Delsarte–Yudin bounds for 60 axes on ℝP⁴ with the logarithmic repulsion −ln r

N = 60 undirected axes in ℝ⁵ act as classical particles. Two at an angle θ have the distance r = sin θ. The energy E sums −ln r over all 1770 pairs, and E₀ is its minimum.

Bounds are rounded outwards (lower ones down, upper ones up). Gaps come from the printed bounds, and shares of the gap are rounded so that they add up.

With t = cos²θ, a pair has f(t) = −½ ln(1 − t). The zonal polynomials of ℝP⁴ are P₁ = (5t − 1)/4, P₂ = (21t² − 14t + 1)/8, P₃ = (429t³ − 495t² + 135t − 5)/64, P₄ = (2431t⁴ − 4004t³ + 2002t² − 308t + 7)/128, … By the addition theorem, each structure factor S_k = 1 + (1/30) Σ_pairs P_k(t) is a sum of squares. For h = Σ c_k P_k,
E = 1800 c₀ − 30 h(1) + Σ_pairs (f − h) + 30 Σ_(k≥1) c_k S_k,
so E₀ ≥ 1800 c₀ − 30 h(1) if h ≤ f and c₁, c₂, … ≥ 0.

Where should h touch f? The uniform moments are ⟨t^j⟩ = 1/5, 3/35, 1/21, 1/33, … If S₁ to S_m vanished, a particle's 59 partners would have Σ t^j = 60⟨t^j⟩ − 1 = 11, 29/7, 13/7, 9/11, … up to j = m. Rule m, the Gauss or Radau quadrature for these sums, puts w partners at each root t of a polynomial. As f's derivatives are nonnegative, its Hermite interpolant there is an h ≤ f. Each has c_k ≥ 0, and proves E₀ ≥ 30 Σ w f. The last column is the rule's own 1 + Σ w P_(m+1)(t), which no real configuration can make negative. All entries are calculated from the unrounded t and w.
m | polynomial | t (w) | f(t) | lower bound | S_(m+1)
1 | 59t − 11 | 0.186 (59) | 0.1032 | 182.6 | −5.5
2 | t(77t − 29) | 0 (29.79), 0.377 (29.21) | 0, 0.2363 | 207.04 | −2.0
3 | 189t² − 98t + 5 | 0.057 (40.14), 0.461 (18.86) | 0.02954, 0.3092 | 210.493 | 0.67
At m = 4, the rule has a root outside (0, 1). Rule 3 has S₅ = 3.4, S₆ = −1.1, S₇ = 1.5, S₈ = 1.2, S₉ = 1.2.

For an explicit h of degree 3, round the nodes to 0.05, 0.05, 0.45, 0.45 (doubled where h is tangent). Calculated unrounded and shown to 6 decimals, f's divided differences are
order 0: 0.025647, 0.025647, 0.298919, 0.298919
order 1: 0.526316, 0.68318, 0.909091
order 2: 0.39216, 0.564778
order 3: 0.431546
h = 0.025647 + 0.526316(t − 0.05) + 0.39216(t − 0.05)² + 0.431546(t − 0.05)²(t − 0.45)
= −0.000174 + 0.507598t + 0.154809t² + 0.431546t³
= 0.135165 + 0.645569 P₁ + 0.248666 P₂ + 0.06438 P₃.
Here f − h = (t − 0.05)²(t − 0.45)² f⁽⁴⁾(ξ)/24 ≥ 0, h(1) = 1.09378 and E₀ ≥ 210.48.

Rule 3 violates S₆ ≥ 0. Linear programs go further, with h ≤ f proved in interval arithmetic.
degree | k > 3 held at S_k ≈ 0 | nearest shells t (w) with w ≥ 0.01, uncertified | lower bound | next S_k ≤ −0.002 (k ≤ 16) | seconds
6 | 6 | 0 (10.54), 0.087 (30.75), 0.47 (17.71) | 210.621 | – | 0.05

The best of 1000 numerical descents has, numerically, 15 kinds of site, with t from 1×10⁻⁷ to 0.597. Its verified energy gives 210.621 ≤ E₀ ≤ 210.924. Random positions average 248.13, so the correlation energy (the amount that the upper bound saves) is 37.21. Relative to the correlation energy, the gap is 76% at degree 1, 10% at 2, 1.2% at 3 and 0.81% at 6.

Of the remaining gap of 0.303, Σ (f − h) supplies 70.3% (all shares are uncertified, and from unrounded values). Here the trial's pairs are assigned to the relaxed optimum's nearest shell in t:
r | partners, relaxed | partners, trial | share of gap
0.728 | 17.7 | 17.27 | 50.2%
0.955 | 30.7 | 24.93 | 17.2%
1.000 | 10.5 | 16.8 | 2.9%
The S_k supply 29.7%. Forbidding P_k at degree 6 adds the last column to the relative gap. A 0 means zero within the solvers' tolerance.
k | c_k | relaxed S_k | trial S_k | share of gap | loss
1 | 0.647 | 0 | 2.8×10⁻⁵ | 0.2% | 482%
2 | 0.252 | 0 | 0.0011 | 2.8% | 68%
3 | 0.0672 | 0 | 0.012 | 8.0% | 8.7%
4 | 0 | 0.89 | 1.2 | 0% | 0
5 | 0 | 2.7 | 2.0 | 0% | 0
6 | 0.00437 | 0 | 0.43 | 18.7% | 0.34%

No slack term can exceed the gap, so a ground state has every r ≥ 0.28 (by interval bounds on the last f − h; the trial's least is 0.635) and S₁ ≤ 0.303/(30c₁) ≤ 0.016.